Relaxation rate of a facilitated spin chain

In equilibrium the sites of an infinite chain independently hold 0 or 1, with probabilities 1/4 and 3/4. Site i is redrawn at rate 1 if at least one of the sets {i − 1, i + 2}, {i + 1, i + 3} and {i + 2, i + 3} holds only 1's, and is frozen otherwise. Bound the generator's gap Δ.

All bounds are rounded outwards (lower ones down, upper ones up). The percentage width comes from the printed bounds, as does the percentage after “at least”, which is rounded down.

Minus the generator is H = Σhᵢ, where hᵢ = g(1 − average over site i), and the rate g depends on the context, which is written with a dot for that site. A site with 111 on its right is always mobile, so that string can spread to free any site, and only constants are invariant.

On 2 free sites (in parentheses) between fixed ones, the nonzero blocks of H are
0(00,01,10,11)011 (and 3 more with this spectrum): [[3,−3,0,0], [−1,4,0,−3], [0,0,3,−3], [0,−1,−1,2]]/4, eigenvalues 0, 1/2, 1, 3/2
0(00,01)101 (and 3 more with this spectrum): [[3,−3], [−1,1]]/4, eigenvalues 0, 1
0(00,01,10,11)111 (and 2 more with this spectrum): [[6,−3,−3,0], [−1,4,0,−3], [−1,0,4,−3], [0,−1,−1,2]]/4, eigenvalues 0, 1 (×2), 2
0(01,10,11)010 (and 1 more with this spectrum): [[3,0,−3], [0,3,−3], [−1,−1,2]]/4, eigenvalues 0, 3/4, 5/4

On 3 free sites, the slowest blocks of H are
0(000,001,010,011)011 (and 3 more with this spectrum): [[3,−3,0,0], [−1,4,0,−3], [0,0,3,−3], [0,−1,−1,2]]/4, eigenvalues 0, 1/2, 1, 3/2
0(000,001,010,011,100,101,110,111)101 (and 1 more with this spectrum): [[3,−3,0,0,0,0,0,0], [−1,4,0,0,0,−3,0,0], [0,0,6,−3,0,0,−3,0], [0,0,−1,4,0,0,0,−3], [0,0,0,0,6,−3,−3,0], [0,−1,0,0,−1,5,0,−3], [0,0,−1,0,−1,0,5,−3], [0,0,0,−1,0,−1,−1,3]]/4, characteristic polynomial x(x − 1)(2x − 3)(128x⁵ − 832x⁴ + 2008x³ − 2216x² + 1098x − 189), eigenvalues 0, 0.363, 0.812, 1, 1.18, …
0(000,001,010,011,100,101,110,111)110 (and 1 more with this spectrum): [[3,0,−3,0,0,0,0,0], [0,6,0,−3,0,−3,0,0], [−1,0,7,−3,0,0,−3,0], [0,−1,−1,5,0,0,0,−3], [0,0,0,0,3,0,−3,0], [0,−1,0,0,0,4,0,−3], [0,0,−1,0,−1,0,5,−3], [0,0,0,−1,0,−1,−1,3]]/4, characteristic polynomial x(2x − 1)(x − 1)(2x − 3)(8x² − 20x + 9)(8x² − 28x + 21), eigenvalues 0, 1/2, (5 − √7)/4, 1, (7 − √7)/4, …

Upper bounds. A test function Σₓe^(ikx)uₓ gives Δ ≤ f/S, its Dirichlet form over its variance, per site. Below, [w] is 1 where the string w occurs and 0 elsewhere. For u = [000000] at k = 0, f sums probability × rate × |change|² over one direction of each move that contributes: 00000(1→0)011 27/262144 × 1/4 × 4; 00000(1→0)101 27/262144 × 1/4 × 1; 00000(1→0)111 81/262144 × 1/4 × 1; 10000(1→0)011 81/262144 × 1/4 × 1. S is the Fourier sum of the covariances at all distances, and both come from unrounded values. The best few distinct bounds from each length of string, with k the best multiple of π/2 or π/3 for each u:
u | mean | covariance at distance 0, 1, … | k | S | f | Δ ≤
[0] | 1/4 | 3/16 | 0 | 3/16 | 81/512 | 27/32
[00] | 1/16 | 15/256, 3/256 | 0 | 21/256 | 81/1024 | 27/28
[01] | 3/16 | 39/256, −9/256 | π | 57/256 | 27/128 | 18/19
[000] | 1/64 | 63/4096, 15/4096, 3/4096 | 0 | 99/4096 | 297/16384 | 3/4
[101] | 9/64 | 495/4096, −81/4096, 27/4096 | π | 711/4096 | 2727/16384 | 303/316
[0000] | 1/256 | 255/65536, 63/65536, 15/65536, 3/65536 | 0 | 417/65536 | 297/65536 | 99/139
[00000] | 1/1024 | 0.000976, 0.000243, 0.0000601, 0.0000143, … | 0 | 1695/1048576 | 297/262144 | 396/565
[000000] | 1/4096 | 0.000244, 0.0000610, 0.0000152, 3.76×10⁻⁶, … | 0 | 6813/16777216 | 297/1048576 | 528/757
Optimizing u on 2, 3, 7, 9 sites (2, 4, 64, 256 parameters, 0.2 s) gives Δ ≤ 0.806, 0.648, 0.428, 0.393 at k = 0.

Lower bounds. Let εₘ be the least nonzero level of m consecutive terms with the worst fixed boundary. Terms more than 3 apart commute, so their products are ≥ 0, and ‖h‖ ≤ 1. Squaring the block and adding its translates, as Knabe did, then gives Δ ≥ (mεₘ − 3²)/(m − 3), which no length below makes positive. More flexibly, a semidefinite program makes Σᵢⱼhᵢhⱼ/(m − |i − j|) − γΣhᵢ/m + Y⊗1 − 1⊗Y ≥ 0 on the block, where Y acts on the excited states of m − 1 terms, within each class of strings that they connect. Over all translates Y cancels and only distant products are missing, so H² ≥ γH and Δ ≥ γ.
m | largest matrix | εₘ ≥ | that boundary | unknowns in Y | γ | seconds
4 | 16 | 0.2431 | 0…011 | 251 | 0.0141 | 0.1
5 | 32 | 0.2485 | 0…011 | 1209 | 0.237 | 0.7
6 | 64 | 0.2100 | 0…011 | 5088 | 0.270 | 22
7 | 128 | 0.2341 | 0…100 | – | not run | 0.1
8 | 256 | 0.2341 | 0…000 | – | not run | 0.4

What mattered at m = 5. Each version of that inequality is limited by a worst block state (uncertified), whose products at distance 0, 1, … add up to about the best γ, in units of its energy. With Y = 0 it has 56, 4, 8, 32, ≈0% of its energy on successive terms, whereas Y forces equal shares.
version | % of its energy in the leading contexts | products by distance | γ
Y = 0 | 0·011: 56, 1·010: 32, 0·101: 8, 1·110: 3, the rest: 1 | 1.000, −0.042, −0.295, −1.051, ≈0 | none
no products beyond distance 3 | 0·011: 30, 1·011: 20, 1·110: 15, 0·101: 11, the rest: 24 | 1.0000, −0.2288, −0.2480, −0.4281 | 0.0950
full | 0·011: 40, 0·101: 17, 1·011: 12, 1·110: 10, the rest: 21 | 1.000, −0.179, −0.286, −0.359, 0.061 | 0.237

So 0.270 ≤ Δ ≤ 0.393, a width of 31% of the upper bound. The level ε₈ ≤ 0.2342, with 12, <1, 28, 41, 8, 11, ≈0, ≈0% of its energy on successive terms (averaged over its degenerate states), lies at least 13% below Δ: the ends put it inside the bulk gap.